The best order of 5 unequal ions in a linear harmonic trap

5 classical particles move on the x axis: 2 of kind A (charge q = 1, trap energy 0.5x²), 1 of kind B (charge q = 4, trap energy 0.5x²), 1 of kind C (charge q = 4, trap energy x²) and 1 of kind D (charge q = 4, trap energy 1.5x²). A pair at distance r adds qq′/r. Find the order in the ground state, and enclose its energy E₀.

Bounds, including the cost of other orders, are rounded outwards (lower ones down, upper ones up), and the closest rival's energy down and its slack up. Percentages come from the printed bounds.

Clusters first. Write each trap energy as kx²/2. The k total 8, so Lagrange's identity bounds the trap energy below by Σ_pairs kk′r²/16, and each pair can be minimized alone.
pair | number | energy | best r | minimum
AA | 1 | (1/16)r² + 1/r | 2 | 0.7500
AB | 2 | (1/16)r² + 4/r | 3.175 | 1.8899
AC | 2 | (1/8)r² + 4/r | 2.52 | 2.3811
AD | 2 | (3/16)r² + 4/r | 2.201 | 2.7257
BC | 1 | (1/8)r² + 16/r | 4 | 6.0000
BD | 1 | (3/16)r² + 16/r | 3.494 | 6.8683
CD | 1 | (3/8)r² + 16/r | 2.773 | 8.6535
So E₀ ≥ 36.26. The sum of a triple's three such pair energies has the minimum (certified as below) AAB 4.794 (×1), AAC 5.947 (×1), ADA 6.730 (×1), BAC 10.568 (×2), BAD 11.949 (×2), CAD 14.626 (×2), BDC 22.444 (×1). Each pair lies in 3 triples, and dividing the total by 3 gives E₀ ≥ 38.06. The 5 clusters of 4, divided by 3, give 39.58.

In a fixed order each pair energy is convex in x′ − x, so it lies above its tangent at trial positions, a constant force qq′/r². The particles then decouple. With G the net force on one from the others, minimizing kx²/2 − Gx gives E ≥ E_trial − Σ (kx − G)²/(2k) for that whole order. Take BADAC at −3.43, −1.58, −0.27, 0.98, 2.42. For each later particle, a row gives the distance, the pair energy and the force on that particle.
B₁ | 1.85, 2.1622, 1.169 | 3.16, 5.0633, 1.602 | 4.41, 0.907, 0.206 | 5.85, 2.735, 0.468
A₂ | 1.31, 3.0534, 2.331 | 2.56, 0.3906, 0.153 | 4, 1, 0.25
D₃ | 1.25, 3.2, 2.56 | 2.69, 5.948, 2.211
A₄ | 1.44, 2.7778, 1.929
particle | G | kx | slack
B₁ | −3.445 | −3.43 | 0.00011
A₂ | −1.565 | −1.58 | 0.00011
D₃ | −0.838 | −0.81 | 0.00013
A₄ | 0.99 | 0.98 | 5.0×10⁻⁵
C₅ | 4.858 | 4.84 | 8.1×10⁻⁵
The rows' pair energies sum to 10.8675 + 4.444 + 9.148 + 2.7778, and the trap adds 13.5766. The minimum for BADAC is therefore in [40.8134, 40.8140].

trial for BADAC | lower | upper | gap/E₀
equal spacing 1.5 from −3.4, matched to the equilibrium | 38.9 | 41.4 | 6.1%
equilibrium rounded to 0.1 | 40.728 | 40.828 | 0.25%
equilibrium rounded to 0.01 | 40.81344 | 40.81392 | 0.0012%
equilibrium rounded to 0.001 | 40.813815 | 40.813836 | 5.1×10⁻⁵%
Measured from the final upper bound, the cluster bounds leave 11%, 6.7% and 3.0%.

The closest rival, BDAAC, taken at −3.44, −0.91, 0.3, 1.03, 2.43, has the unbalanced forces −0.01, 0.001, −0.04, 0.069, −0.039, so it can't go below its energy less its slack, 40.916 − 0.004 = 40.912. Certifying all 30 orders (up to reflection) at their equilibria, in interval arithmetic, took 0.04 s. The table has the lowest 14 and the highest two.
rank | order | spacings | E, at least
1 | BADAC | 1.85, 1.31, 1.25, 1.44 | 40.813832
2 | BDAAC | 2.53, 1.21, 0.74, 1.39 | 40.916
3 | BAADC | 1.79, 0.78, 1.21, 2.06 | 40.927
4 | ACADB | 1.30, 1.29, 1.25, 2.54 | 42.42
5 | ACDAB | 1.31, 1.89, 1.31, 1.86 | 42.46
6 | BCAAD | 2.43, 1.23, 0.71, 1.25 | 42.62
7 | ADACB | 1.38, 1.24, 1.28, 2.44 | 42.79
8 | BACAD | 1.83, 1.25, 1.21, 1.28 | 43.09
9 | AADCB | 0.85, 1.22, 1.88, 2.46 | 43.12
10 | BAACD | 1.78, 0.77, 1.18, 1.83 | 43.31
11 | ADCAB | 1.38, 1.81, 1.26, 1.83 | 43.39
12 | AACDB | 0.83, 1.17, 1.84, 2.54 | 43.51
13 | ABADC | 1.19, 1.40, 1.24, 2.05 | 45.02
14 | ABDAC | 1.19, 2.02, 1.24, 1.43 | 45.06
29 | ACBDA | 1.24, 1.77, 1.73, 1.34 | 50.21
30 | AACBD | 0.80, 1.13, 1.75, 1.73 | 50.92
The first equilibrium's energy is at most 40.813833. So 40.813832 ≤ E₀ ≤ 40.813833, and the ground state is BADAC. Any inequivalent order costs at least 0.10 more, about 0.25% of E₀.